Closed-form bounds for a benzenoid C₃₀H₁₈ hydrocarbon of seven rings in the Hubbard model

The molecule is C₃₀H₁₈, with the SMILES c1ccc2c(c1)ccc1cc3c(ccc4cc5c(ccc6ccccc65)cc43)cc12. Its 30 carbons, numbered in that order, have one π orbital each, and the 36 bonds are 1–2–3–4–5–6, 7–8–…–26, 27–28, 29–30, 1–6, 4–30, 5–7, 9–30, 11–28, 12–29, 15–28, 17–26, 18–27 and 21–26. The Hamiltonian is H = −t Σ hᵢⱼ + U Σ nᵢ↑nᵢ↓, where hᵢⱼ = Σσ (c†ᵢσ cⱼσ + h.c.) hops along a bond. Here t = 1 and U = 12, so energies are in units of t.

We bracket E₀, the lowest energy of this finite lattice model with 30 π electrons, from the bond graph and its spectrum. Working figures are rounded, while bounds come from interval arithmetic.

Bounds are rounded outwards (lower ones down, upper ones up), and working figures to the nearest. Gaps and percentages come from the printed bounds, and a percentage after “at least” is rounded down.

The graph is bipartite, with the 15 atoms 1, 3, 5, 8, 10, 12, 14, 16, 18, 20, 22, 24, 26, 28 and 30 on one sublattice and 15 on the other, so by Lieb's theorem the ground state has spin 0. Its adjacency matrix A has no zero eigenvalues, and the eigenvalues are ±x, where y = x² solves y¹⁵ − 36y¹⁴ + 576y¹³ − … − 841 = 0. So x = 2.553125, 2.427048, 2.227646, 1.916930, 1.724539, 1.543828, 1.459847, 1.365020, 1.229280, 1.196109, 1, 0.816829, 0.683569, 0.582329 and 0.432088. Dropping the repulsion gives E₀ ≥ −2Σx ≥ −42.317.

At half filling the repulsion equals 6Σ(nᵢ − 1)². Give each atom all of its repulsion and half of each hop. Its d neighbours act as one orbital with hopping √d/2, so that star's lowest energy is 3 − √(9 + d). With 18 of degree 2 and 12 of degree 3, E₀ ≥ −18×0.3167 − 12×0.4642 = −11.2710.

Langer and Mattis's bound splits H − 90 by spin, into two copies of Tσ + 3Σsᵢ(nᵢσ − ½), where Tσ is one spin's hopping and sᵢ = 2nᵢ,−σ − 1 = ±1 is conserved. With s the diagonal matrix of those signs, each is at least −½tr√(A² + 9 − 3(As + sA)). Changing sign on one sublattice reverses only the last term, so by concavity it can be dropped:
E₀ ≥ 90 − tr√(A² + 9) ≈ 90 − 2(3.9393 + 3.8588 + 3.7366 + 3.5601 + 3.4604 + 3.3739 + 3.3363 + 3.2959 + 3.2421 + 3.2297 + 3.1623 + 3.1092 + 3.0769 + 3.0560 + 3.0310) = −10.9370, and the certified bound is E₀ ≥ −10.938.

Counting closed walks avoids the eigenvalues. From tr A² = 72, Jensen's inequality gives E₀ ≥ 90 − 30√(12/5 + 9) ≥ −11.292. The graph has 36 bonds, 54 two-bond paths, 81 three-bond paths, 12 three-armed stars and seven 6-cycles, so tr A⁴ = 2×36 + 4×54 = 288 and tr A⁶ = 2×36 + 12×54 + 6×81 + 12×12 + 12×7 = 1434. The Gauss rule with these moments of y = x² has nodes at the roots of 96y² − 619y + 564, 1.098 and 5.350, with weights 20.814 and 9.186. It can only overestimate √(y + 9), whose fourth derivative is negative, so E₀ ≥ −10.940, which recovers 99% of the 0.354 that Jensen lost.

For upper bounds, let the two spins fill the negative levels of −A with opposite staggered potentials ±Δ. At Δ = 5.8, with ω = √(x² + Δ²), each eigenvalue ±x contributes −x²/ω to the hopping energy and Δ/ω to the total staggered moment.

x | eigenvalues | ω | x²/ω | Δ/ω
2.553125 | 2 | 6.337069 | 1.028622 | 0.915250
2.427048 | 2 | 6.287333 | 0.936894 | 0.922490
2.227646 | 2 | 6.213084 | 0.798703 | 0.933514
1.916930 | 2 | 6.108569 | 0.601552 | 0.949486
1.724539 | 2 | 6.050953 | 0.491499 | 0.958527
1.543828 | 2 | 6.001950 | 0.397105 | 0.966353
1.459847 | 2 | 5.980899 | 0.356327 | 0.969754
1.365020 | 2 | 5.958463 | 0.312711 | 0.973405
1.229280 | 2 | 5.928839 | 0.254878 | 0.978269
1.196109 | 2 | 5.922050 | 0.241585 | 0.979391
1.000000 | 2 | 5.885576 | 0.169907 | 0.985460
0.816829 | 2 | 5.857236 | 0.113912 | 0.990228
0.683569 | 2 | 5.840143 | 0.080009 | 0.993126
0.582329 | 2 | 5.829160 | 0.058174 | 0.994998
0.432088 | 2 | 5.816073 | 0.032101 | 0.997236

The hopping energy is −11.747958, and the moment per atom is m = 0.9671658. Each atom's double occupancy is (1 − mᵢ²)/4, and uneven moments only lower the total, so this spin-density wave's repulsion is at most 90(1 − m²) ≈ 5.813128, and E₀ ≤ −5.934. A self-consistent unrestricted determinant reaches −5.938.

A product of singlets puts the six-electron ground state on the hexagons {1, 2, 3, 4, 5, 6}, {9, 10, 11, 12, 29, 30}, {15, 16, 17, 18, 27, 28} and {21, 22, 23, 24, 25, 26} (at most −1.3998 each) and the two-electron one on 7–8, 13–14 and 19–20 (6 − √40 = −0.3246 each). The other nine bonds average to zero, so E₀ ≤ −6.572.

With the product of singlets, −10.938 ≤ E₀ ≤ −6.572, a gap of 66% of that state's binding energy from separate atoms. A matrix-product state of bond dimension 200 reaches −7.701, so at least 25% of that gap is on the upper side. Redoing the closed-form constructions at other U, with Δ retuned (to 0, the free determinant, for U ≤ 2), gives:

U | E₀ ≥ | ≤ spin-density wave | ≤ product of singlets | gap to the best of these
0.5 | −38.781 | −38.566 | −34.397 | 0.56%
1 | −35.656 | −34.816 | −31.089 | 2.4%
2 | −30.467 | −27.316 | −25.345 | 12%
4 | −23.145 | −16.489 | −17.160 | 35%
8 | −15.069 | −8.785 | −9.608 | 57%
16 | −8.510 | −4.472 | −4.979 | 71%